Proving Temple's hypothesis for ¹A₁, ³B₂ and ¹B₂ in Li₃⁷⁺ (isosceles triangle with apex angle 90°, R = 0.8 bohr)

Two electrons move in the continuum around fixed nuclei: Li(1) and Li(3) are each a distance R from Li(2), at an angle of 90°, where R = 0.8. In atomic units Ĥ = h₁ + h₂ + 1/r₁₂, with h = −∇²/2 − 3/r_Li(1) − 3/r_Li(2) − 3/r_Li(3). Energies omit the nuclear repulsion, 2·9/0.8 + 9/1.1314 ≈ 30.455. The point group is C2v, with Li(1) at (0, 0.57, −0.19), Li(2) at (0, 0, 0.38) and Li(3) at (0, −0.57, −0.19). In each of the sectors ¹A₁ (totally symmetric), ³B₂ (transforming like y) and ¹B₂, the levels are E₀ ≤ E₁ ≤ …, with each multiplet counted once. How much repulsion must a bound on E₁ keep for Temple's inequality to bound E₀?

Bounds are rounded outwards (lower ones and ρ down, upper ones up). Gaps and widths come from the printed numbers, and the gaps are rounded up.

For a normalized ψ of K symmetrized correlated Gaussians, λ = ⟨Ĥ⟩ is an upper bound and r = (Ĥ − λ)ψ is the residual. If λ < ρ ≤ E₁, then (Ĥ − E₀)(Ĥ − ρ) ≥ 0, which gives Temple's E₀ ≥ λ − ‖r‖²/(ρ − λ). Even with half its kinetic energy, h is certified to stay above −17.7. So with T the electrons' kinetic energy and any s > 0, Ĥ + c ≥ (T + s)/2 for c = 35.4 + s/2. Dividing the product by Ĥ + c discounts the residual's short wavelengths, and gives the weighted bound E₀ ≥ λ − μ(ρ + c)/(ρ − λ) for a certified μ ≥ 2⟨r|(T + s)⁻¹|r⟩. Both norms are rounded up far enough to cover the rounding of λ.

The states of h below −1.97 are counted by the eigenvalues above 1 of its Birman–Schwinger kernel. Expanding that in 1950 Sturmians, with a bound on the rest, shows that eigenvalue number 30 is at most 0.967, so there are only 29: 12×a₁ + 7×b₂ + 7×b₁ + 3×a₂. Gaussian orbitals |i⟩ approximate those, and 5×a₁ + 3×b₂ + a₂ + 2×b₁ more, marked °, allow for correlation. Bounds on their residuals prove h ≥ Σ eᵢ|i⟩⟨i| − 1.97(1 − P), where P projects on all 40. These are the main ones used below, with their radius about the centre of charge, their mean inverse distance from each kind of centre (which shows where they sit) and their e:

orbital | √⟨r²⟩ | ⟨1/r_Li(1)⟩ | ⟨1/r_Li(2)⟩ | e
1a₁ | 0.579 | 1.70 | 2.50 | −12.920
1b₂ | 0.763 | 2.18 | 1.27 | −9.950
2a₁ | 0.761 | 1.59 | 2.28 | −8.804
3a₁ | 1.2 | 1.05 | 1.16 | −5.536
2b₂ | 1.2 | 1.01 | 1.09 | −4.762
3b₂ | 1.7 | 0.85 | 0.70 | −4.105
6a₁ | 1.7 | 0.71 | 0.87 | −3.832
7b₂ | 3.0 | 0.48 | 0.43 | −2.326
12a₁ | 3.1 | 0.43 | 0.50 | −2.224
10b₂° | 1.7 | 1.61 | 1.00 | −0.565
17a₁° | 1.6 | 1.19 | 2.38 | −0.371

Without repulsion a configuration has its bare energy, the sum of its e. A state with an electron outside P is only known to lie above −12.920 − 1.97 = −14.890, a ceiling on every bound from these orbitals. Bazley's projection restores part of the repulsion: by Cauchy–Schwarz, 1/r₁₂ is at least the operator that is (Q r₁₂ Q)⁻¹ on a set Q of configurations and 0 elsewhere, so that replacement lowers every level. A bound is set either by an eigenvalue of the matrix inside Q or by something left outside. Q starts from the lowest two configurations. Each later step adds the lowest one outside if that holds the bound down, and otherwise the one that gains most at that step. The first few give a certificate: with their bare energies D on a diagonal and a rounded matrix M ≥ Q r₁₂ Q, completing squares in D + M⁻¹ − x leaves as many negative ones as there are eigenvalues below x. That is done with the exact M⁻¹ and shown rounded, without terms under 0.0005, and rounding M and x can leave it a little below the table's row for the same configurations. The conclusions use each table's last row, and not these short certificates. Each table also shows how far below λ the two bounds on E₀ fall with that ρ, rounded up.

¹A₁ has 17·18/2 (a₁⊗a₁) + 10·11/2 (b₂⊗b₂) + 9·10/2 (b₁⊗b₁) + 4·5/2 (a₂⊗a₂) = 263 configurations. With K = 256 (73 s), λ = −24.1607500, ‖r‖² = 0.535, s = 5, c = 37.9 and μ = 8.14×10⁻⁶.

added to Q | its bare energy | ρ set by | ρ | ρ − λ | Temple gap | weighted gap
nothing |  | 1a₁ 2a₁ | −21.724 | 2.4367500 | 0.220 | 0.0000541
(1a₁)² | −12.920 − 12.920 = −25.840 | 1a₁ 2a₁ | −21.724 | 2.4367500 | 0.220 | 0.0000541
1a₁ 2a₁ | −12.920 − 8.804 = −21.724 | Q's matrix | −20.363 | 3.7977500 | 0.141 | 0.0000376
1a₁ 6a₁ | −12.920 − 3.832 = −16.752 | Q's matrix | −20.337 | 3.8237500 | 0.140 | 0.0000374
1a₁ 17a₁° | −12.920 − 0.371 = −13.291 | Q's matrix | −20.313 | 3.8477500 | 0.140 | 0.0000373
1a₁ 12a₁ | −12.920 − 2.224 = −15.144 | Q's matrix | −20.292 | 3.8687500 | 0.139 | 0.0000371
2a₁ 3a₁ | −8.804 − 5.536 = −14.340 | Q's matrix | −20.279 | 3.8817500 | 0.138 | 0.0000370
all 263 |  | Q's matrix | −20.133 | 4.0277500 | 0.133 | 0.0000360

Dropping the repulsion already gives ρ > λ. For the first three, with x = −20.338:

rows of M | rows of M⁻¹, to four decimals | diagonal of D + M⁻¹ − x
0.740  −0.101  −0.012 | 1.3779  0.1910  0.0284 | −4.1241
−0.101  0.753  −0.163 | 0.1910  1.3830  0.1359 | −0.0030
−0.012  −0.163  1.676 | 0.0284  0.1359  0.6101 | 4.1961

The quadratic form is about 4.196(v₃ + 0.007v₁ + 0.032v₂)² − 4.124(v₁ − 0.046v₂)² + 0.0014v₂². Outside Q nothing is below (1b₂)² at −19.900, so E₁ ≥ −20.338, against the table's −20.337.

³B₂ has 17·10 (a₁⊗b₂) + 9·4 (b₁⊗a₂) = 206 configurations. With K = 256 (67 s), λ = −21.7973930, ‖r‖² = 0.514, s = 5, c = 37.9 and μ = 6.81×10⁻⁶.

added to Q | its bare energy | ρ set by | ρ | ρ − λ | Temple gap | weighted gap
nothing |  | 1b₂ 2a₁ | −18.754 | 3.0433930 | 0.169 | 0.0000429
1a₁ 1b₂ | −12.920 − 9.950 = −22.870 | 1b₂ 2a₁ | −18.754 | 3.0433930 | 0.169 | 0.0000429
1b₂ 2a₁ | −9.950 − 8.804 = −18.754 | Q's matrix | −17.844 | 3.9533930 | 0.131 | 0.0000346
2a₁ 3b₂ | −8.804 − 4.105 = −12.909 | Q's matrix | −17.831 | 3.9663930 | 0.130 | 0.0000345
1b₂ 6a₁ | −9.950 − 3.832 = −13.782 | Q's matrix | −17.822 | 3.9753930 | 0.130 | 0.0000344
2a₁ 10b₂° | −8.804 − 0.565 = −9.369 | Q's matrix | −17.814 | 3.9833930 | 0.130 | 0.0000344
2a₁ 7b₂ | −8.804 − 2.326 = −11.130 | Q's matrix | −17.807 | 3.9903930 | 0.129 | 0.0000343
all 206 |  | Q's matrix | −17.754 | 4.0433930 | 0.128 | 0.0000340

Dropping the repulsion already gives ρ > λ. For the first three, with x = −17.832:

rows of M | rows of M⁻¹, to four decimals | diagonal of D + M⁻¹ − x
1.053  −0.104  −0.031 | 0.9597  0.0938  0.0261 | −4.0783
−0.104  1.112  −0.172 | 0.0938  0.9223  0.0920 | 0.0003
−0.031  −0.172  1.755 | 0.0261  0.0920  0.5793 | 5.5023

The quadratic form is about 5.502(v₃ + 0.005v₁ + 0.017v₂)² − 4.078(v₁ − 0.023v₂)² + 0.0009v₂². Outside Q nothing is below 1a₁ 2b₂ at −17.682, so E₁ ≥ −17.832, against the table's −17.831.

¹B₂ has 17·10 (a₁⊗b₂) + 9·4 (b₁⊗a₂) = 206 configurations. With K = 256 (71 s), λ = −21.1778718, ‖r‖² = 0.534, s = 10, c = 40.4 and μ = 8.93×10⁻⁶.

added to Q | its bare energy | ρ set by | ρ | ρ − λ | Temple gap | weighted gap
nothing |  | 1b₂ 2a₁ | −18.754 | 2.4238718 | 0.221 | 0.0000798
1a₁ 1b₂ | −12.920 − 9.950 = −22.870 | 1b₂ 2a₁ | −18.754 | 2.4238718 | 0.221 | 0.0000798
1b₂ 2a₁ | −9.950 − 8.804 = −18.754 | 1a₁ 2b₂ | −17.682 | 3.4958718 | 0.153 | 0.0000581
1a₁ 2b₂ | −12.920 − 4.762 = −17.682 | Q's matrix | −17.574 | 3.6038718 | 0.149 | 0.0000566
1b₂ 6a₁ | −9.950 − 3.832 = −13.782 | Q's matrix | −17.561 | 3.6168718 | 0.148 | 0.0000564
2a₁ 2b₂ | −8.804 − 4.762 = −13.566 | Q's matrix | −17.551 | 3.6268718 | 0.148 | 0.0000563
1b₂ 3a₁ | −9.950 − 5.536 = −15.486 | Q's matrix | −17.543 | 3.6348718 | 0.147 | 0.0000562
all 206 |  | Q's matrix | −17.414 | 3.7638718 | 0.142 | 0.0000546

Dropping the repulsion already gives ρ > λ. For the first three, with x = −17.575:

rows of M | rows of M⁻¹, to four decimals | diagonal of D + M⁻¹ − x
0.736  −0.151  0.021 | 1.4080  0.2415  0.0082 | −3.8870
−0.151  0.886  −0.164 | 0.2415  1.1987  0.1560 | 0.0197
0.021  −0.164  1.228 | 0.0082  0.1560  0.8350 | 0.7280

The quadratic form is about −3.887(v₁ − 0.062v₂ − 0.002v₃)² + 0.728(v₃ + 0.215v₂)² + 0.0011v₂². Outside Q nothing is below 1a₁ 3b₂ at −17.025, so E₁ ≥ −17.575, against the table's −17.574.

Below, E₀ is enclosed by λ and the smallest gap. Separate Ritz calculations bound E₁ from above. The width of E₀'s enclosure is given relative to the ionization energy (the ion's ground energy, from a separate trial function, less this level's upper bound: −12.914 + 24.160 = 11.246 for ¹A₁, −12.914 + 21.797 = 8.883 for ³B₂, −12.914 + 21.177 = 8.263 for ¹B₂).

sector | leading configurations of E₀ → E₁ (uncertified) | E₀ | width | E₁ | E₁ − E₀
¹A₁ | (1a₁)² (98%) → 1a₁ 2a₁ (93%) | [−24.1607860, −24.1607500] | 0.00032% | [−20.133, −20.005] | [4.027, 4.156]
³B₂ | 1a₁ 1b₂ (over 99%) → 1b₂ 2a₁ (over 99%) | [−21.7974270, −21.7973930] | 0.00038% | [−17.754, −17.720] | [4.043, 4.078]
¹B₂ | 1a₁ 1b₂ (98%) → 1b₂ 2a₁ (85%) | [−21.1779264, −21.1778718] | 0.00066% | [−17.414, −17.319] | [3.763, 3.859]

The second Ritz value of ψ's Gaussians, −17.715 in ³B₂ and −17.288 in ¹B₂, is above E₁ and would be a false ρ. The lowest triplet is ³B₂, as the same methods give ³A₁ ≥ −20.615, ³B₁ ≥ −18.451 and ³A₂ ≥ −16.437.